The minimal polynomial of five Pauli strings on two qubits

Each site has a spin ½ with Pauli matrices X, Y, Z, and a string is a product of these. Without writing a matrix, find the lowest eigenvalue E₀ of
  (a) H = −2X₁ + 3Z₁ + X₁Z₂ − 2Z₁Z₂ − Z₁Y₂
  (b) H = 3X₁ − 2Z₁ − 2X₁Z₂ + 3Z₁Z₂ + Z₁Y₂
  (c) H = −X₁ + Z₁ + X₁Z₂ + Z₁Z₂ − Z₁Y₂
  (d) H = 2X₁ + Z₁ − 2X₁Z₂ − 2Z₁Z₂ + 2Z₁Y₂

Bounds are rounded outwards (lower ones down, upper ones up). Percentages come from the rounded numbers as printed, and are rounded up.

(a) In H², only commuting pairs leave cross terms:
  2(−2X₁)(X₁Z₂) = −4Z₂
  2(3Z₁)(−2Z₁Z₂) = −12Z₂
  2(3Z₁)(−Z₁Y₂) = −6Y₂
  2(X₁Z₂)(−Z₁Y₂) = 2Y₁X₂
Multiplying on,
  H² = 19 − 16Z₂ − 6Y₂ + 2Y₁X₂
  H³ = −54X₁ + 95Z₁ + 53X₁Z₂ − 86Z₁Z₂ − 39Z₁Y₂ + 8X₁Y₂
  H⁴ = 657 − 608Z₂ − 228Y₂ + 76Y₁X₂

Try H⁴ = a + bH + cH² + dH³. Four of the coefficients require
  Z₂: −16c = −608
  X₁Y₂: 8d = 0
  constant: a + 19c = 657
  X₁: −2b − 54d = 0
The only solution is a = −65, b = 0, c = 38, d = 0, and it fits every string. No lower degree works, so the eigenvalues are exactly the roots of x⁴ − 38x² + 65. The largest x² is 19 + 2√74 ≈ 36.2047, so E₀ = −√(19 + 2√74).

For comparison, take the state (unnormalized, with Z = 1 on ↑):
  |↑↓⟩ + i|↓↑⟩ + 4|↓↓⟩ on sites 1 and 2, with ⟨X₁⟩ = ⟨Z₁Y₂⟩ = 4/9, ⟨Z₁⟩ = −8/9, ⟨X₁Z₂⟩ = −4/9, ⟨Z₁Z₂⟩ = 7/9
This gives ⟨H⟩ = −2·(4/9) + 3·(−8/9) − 4/9 − 2·(7/9) − 4/9 = −6. So −6.0171 ≤ E₀ ≤ −6.017, and that state misses at most 0.29% of E₀.

(b) The cross terms are
  2(3X₁)(−2X₁Z₂) = −12Z₂
  2(−2Z₁)(3Z₁Z₂) = −12Z₂
  2(−2Z₁)(Z₁Y₂) = −4Y₂
  2(−2X₁Z₂)(Z₁Y₂) = 4Y₁X₂
Multiplying on,
  H² = 27 − 24Z₂ − 4Y₂ + 4Y₁X₂
  H³ = 129X₁ − 130Z₁ − 130X₁Z₂ + 129Z₁Z₂ + 43Z₁Y₂
  H⁴ = 1337 − 1296Z₂ − 216Y₂ + 216Y₁X₂

Try H⁴ = a + bH + cH² + dH³. Four of the coefficients require
  Z₂: −24c = −1296
  constant: a + 27c = 1337
  X₁: 3b + 129d = 0
  Z₁: −2b − 130d = 0
The only solution is a = −121, b = 0, c = 54, d = 0, which fits every string and gives x⁴ − 54x² + 121. The largest x² is 27 + 4√38 ≈ 51.6577, so E₀ = −√(27 + 4√38).

For comparison, start from the state with X₁ = Z₂ = −1. With c = cos θ and s = sin θ, U = exp(iθG/2) has U†PU = cP + i·sPG if P anticommutes with G. Apply U in turn for
  G = Y₁, c₁ = 21/29, s₁ = −20/29
  G = Y₁Y₂, c₂ = 40/41, s₂ = 9/41
Only products of the fixed strings have nonzero means in the starting state, so ⟨X₁⟩ = −c₁c₂ = −840/1189, ⟨Z₁⟩ = −s₁c₂ = 800/1189, ⟨X₁Z₂⟩ = c₁ = 21/29, ⟨Z₁Z₂⟩ = s₁ = −20/29, ⟨Z₁Y₂⟩ = −c₁s₂ = −189/1189. This gives ⟨H⟩ = 3·(−840/1189) − 2·(800/1189) − 2·(21/29) + 3·(−20/29) − 189/1189 = −8491/1189 ≤ −7.1412. So −7.1874 ≤ E₀ ≤ −7.1873, and that state misses at most 0.65% of E₀.

(c) The cross terms are
  2(−X₁)(X₁Z₂) = −2Z₂
  2(Z₁)(Z₁Z₂) = 2Z₂
  2(Z₁)(−Z₁Y₂) = −2Y₂
  2(X₁Z₂)(−Z₁Y₂) = 2Y₁X₂
Multiplying on,
  H² = 5 − 2Y₂ + 2Y₁X₂
  H³ = −5X₁ + 7Z₁ + 7X₁Z₂ + 5Z₁Z₂ − 9Z₁Y₂ + 4X₁Y₂
  H⁴ = 33 − 20Y₂ + 20Y₁X₂

Try H⁴ = a + bH + cH² + dH³. Four of the coefficients require
  Y₂: −2c = −20
  X₁Y₂: 4d = 0
  constant: a + 5c = 33
  X₁: −b − 5d = 0
The only solution is a = −17, b = 0, c = 10, d = 0, which fits every string and gives x⁴ − 10x² + 17. The largest x² is 5 + 2√2 ≈ 7.8284, so E₀ = −√(5 + 2√2).

For comparison, take the state:
  |↑↑⟩ + 4i|↑↓⟩ − 6|↓↑⟩ + 5i|↓↓⟩ on sites 1 and 2, with ⟨X₁⟩ = 14/39, ⟨Z₁⟩ = −22/39, ⟨X₁Z₂⟩ = −2/3, ⟨Z₁Y₂⟩ = 34/39, ⟨Z₁Z₂⟩ = −1/3
This gives ⟨H⟩ = −14/39 − 22/39 − 2/3 − 1/3 − 34/39 = −109/39 ≤ −2.7948. So −2.798 ≤ E₀ ≤ −2.7979, and that state misses at most 0.12% of E₀.

(d) The cross terms are
  2(2X₁)(−2X₁Z₂) = −8Z₂
  2(Z₁)(−2Z₁Z₂) = −4Z₂
  2(Z₁)(2Z₁Y₂) = 4Y₂
  2(−2X₁Z₂)(2Z₁Y₂) = 8Y₁X₂
Multiplying on,
  H² = 17 − 12Z₂ + 4Y₂ + 8Y₁X₂
  H³ = 58X₁ + 49Z₁ − 74X₁Z₂ − 46Z₁Z₂ + 54Z₁Y₂ − 8X₁Y₂
  H⁴ = 513 − 408Z₂ + 136Y₂ + 272Y₁X₂

Try H⁴ = a + bH + cH² + dH³. Four of the coefficients require
  Z₂: −12c = −408
  X₁Y₂: −8d = 0
  constant: a + 17c = 513
  X₁: 2b + 58d = 0
The only solution is a = −65, b = 0, c = 34, d = 0, which fits every string and gives x⁴ − 34x² + 65. The largest x² is 17 + 4√14 ≈ 31.9666, so E₀ = −√(17 + 4√14).

For comparison, take the state:
  −i|↑↑⟩ − 2|↑↓⟩ − i|↓↑⟩ + 4|↓↓⟩ on sites 1 and 2, with ⟨X₁⟩ = −7/11, ⟨Z₁⟩ = ⟨Z₁Y₂⟩ = −6/11, ⟨X₁Z₂⟩ = 9/11, ⟨Z₁Z₂⟩ = 6/11
This gives ⟨H⟩ = 2·(−7/11) − 6/11 − 2·(9/11) − 2·(6/11) + 2·(−6/11) = −62/11 ≤ −5.6363. So −5.654 ≤ E₀ ≤ −5.6539, and that state misses at most 0.32% of E₀.